Rydberg blockade on a 27-site patch of the triangular lattice, at detuning Δ = 3

27 atoms sit on a triangular grid of spacing 1 (dots are empty):
 .   1   2   3   4   .
   5   6   7   8   9
10  11  12  13  14  15
  16  17  18  19  20
 .  21  22  23  24   .
   .  25  26  27   .
A radius of 1.9 blockades 111 pairs. No such pair may be doubly excited. In units of half the Rabi frequency, H = −Σ σˣᵢ − Δk on the allowed configurations, where k counts excited atoms and Δ = 3. Bound the lowest energy E₀.

Bounds, including those on Hψ/ψ, ⟨k⟩ and the cliques' levels, are rounded outwards (lower ones down, upper ones up) unless marked ≈. Widths come from the printed bounds.

Keeping the blockade only inside the cliques {1,2,6,7}, {3,4,8,9}, {5,10,11,16}, {12,13,17,18}, {14,15,19,20}, {21,22,25}, {23,24,26,27} enlarges the space, which can only lower the energy. Each clique is then a superatom whose drive grows as √size, with lowest level −(3 + √(9 + 4×4))/2 = −4 and −(3 + √(9 + 4×3))/2 > −3.792, so E₀ ≥ −6×4 − 3.792 = −27.792.

Off-diagonal elements are ≤ 0, so E₀ ≥ min Hψ/ψ for any ψ > 0 (Barta). The N(k) configurations with k excitations leave at most F(k) atoms free to be excited. Take ψ = 1.03ᵏ. Then Hψ/ψ (last column) is lowest for an excited set that leaves the most free:
k | N | such a set | its free atoms | F | −k/1.03 − 3k − 1.03F ≥
0 | 1 | {} | {1…27} | 27 | −27.81
1 | 27 | {1} | {3,4,8,9,10,12…27} | 21 | −25.61
2 | 240 | {1,10} | {3,4,8,9,12,13,14,15,18…27} | 18 | −26.49
3 | 875 | {1,3,10} | {12,14,15,18…27} | 13 | −25.31
4 | 1347 | {1,4,10,15} | {12,13,18,21…27} | 10 | −26.19
5 | 903 | {1,3,10,12,15} | {21,23…27} | 6 | −26.04
6 | 301 | {1,3,10,12,15,21} | {23,24,27} | 3 | −26.92
7 | 51 | {1,3,10,12,14,21,23} | {} | 0 | −27.8
So this ψ gives E₀ ≥ −27.81. From above, ψ = 3.1ᵏ weights the rows by N×9.61ᵏ, mostly k = 4 (1.6%), k = 5 (10.4%), k = 6 (33.4%) and k = 7 (54.4%). The unrounded weights give ⟨k⟩ ≥ 6.404, so E₀ ≤ −(3 + 2/3.1)⟨k⟩ ≤ −23.34.

Now let ψ be any function of k. Barta gives E₀ ≥ −26.69 if every ratio r(k) = ψ(k+1)/ψ(k) has F(k)r(k) ≤ 26.69 − 3k − k/r(k−1). Rounding each down:
  r(0) = 26.69/27 → 0.988
  r(1) = (26.69 − 3 − 1/0.988)/21 → 1.079
  r(2) = (26.69 − 6 − 2/1.079)/18 → 1.046
  r(3) = (26.69 − 9 − 3/1.046)/13 → 1.14
  r(4) = (26.69 − 12 − 4/1.14)/10 → 1.118
  r(5) = (26.69 − 15 − 5/1.118)/6 → 1.202
  r(6) = (26.69 − 18 − 6/1.202)/3 → 1.232
and finally 26.69 − 21 − 7/1.232 ≈ 0.0082 ≥ 0. This is a tridiagonal eigenproblem with squared off-diagonals (k+1)F(k) = 27, 42, 54, 52, 50, 36, 21. Rayleigh's upper bound replaces F(k) by its mean (k+1)N(k+1)/N(k), giving 27, 2²×240/27 ≈ 35.6, 3²×875/240 ≈ 32.8, 4²×1347/875 ≈ 24.6, 5²×903/1347 ≈ 16.8, 6²×301/903 ≈ 12.0, 7²×51/301 ≈ 8.30.

Or each excited atom brings its own factor:
atoms | neighbours | factor | true occupation ≈
1, 4, 10, 15, 25, 27 | 1: {2,5,6,7,11} | 1.11 | 0.68
2, 3, 16, 20, 21, 24 | 2: {1,3,5,6,7,8,12} | 1.11 | 0.18
5, 9, 26 | 5: {1,2,6,10,11,12,16} | 0.65 | 0.001
6, 8, 11, 14, 22, 23 | 6: {1,2,3,5,7,10,11,12,13,17} | 1.11 | 0.02
7, 17, 19 | 7: {1,2,3,4,6,8,11,12,13,14,18} | 0.65 | <0.0001
12, 13, 18 | 12: {2,5,6,7,8,11,13,16,17,18,19,22} | 1.11 | 0.29
Of the 3745 configurations, none is worse than the first of these three:
  {1,3,10,12,14,21,23} excited, none free: −21 − 7/1.11 ≥ −27.307
  {1,3,10,12,15,21,23} excited, none free: −21 − 7/1.11 ≥ −27.307
  {1,3,10,12,15,21,24} excited, none free: −21 − 7/1.11 ≥ −27.307
So E₀ ≥ −27.307, against −27.81 with one factor.

Barta's and Rayleigh's bounds, each optimized separately, with parameters counted after symmetry and widths relative to the 3.3924 that driving provably gains below −21:
  ψ(k), from the two tridiagonal eigenvalues (7 parameters): [−26.6855, −23.3547], 98.2%
  a factor per excited atom (6 parameters): [−27.2814, −24.2159], 90%
  × a function of k (12 parameters): [−26.2619, −24.2188], 60%
  × a factor per free atom (18 parameters, 0.1 s): [−24.9574, −24.3647], 17%
  × pair factors at distance 2 in the blockade graph (47 parameters, 0.4 s): [−24.5322, −24.3850], 4.3%
  eigenvector (all 3745 configurations): [−24.3925, −24.3924]

With 47 parameters, the ψ found by minimizing ⟨H⟩ has min Hψ/ψ ≈ −41.86, while Barta's best ψ has ⟨H⟩ ≈ −24.35.

Eigenvectors also give E₀ ≥ −22.8787 at Δ = 2.75 and −25.933 at 3.25. By concavity in Δ, the ground state's ⟨k⟩ lies between 4(24.3924 − 22.8787) = 6.0548 and 4(25.933 − 24.3924) = 6.1624. So a measurement finds one of the 51 maximum independent sets with probability ≥ ⟨k⟩ − 6 ≥ 0.0548 (numerically 0.39).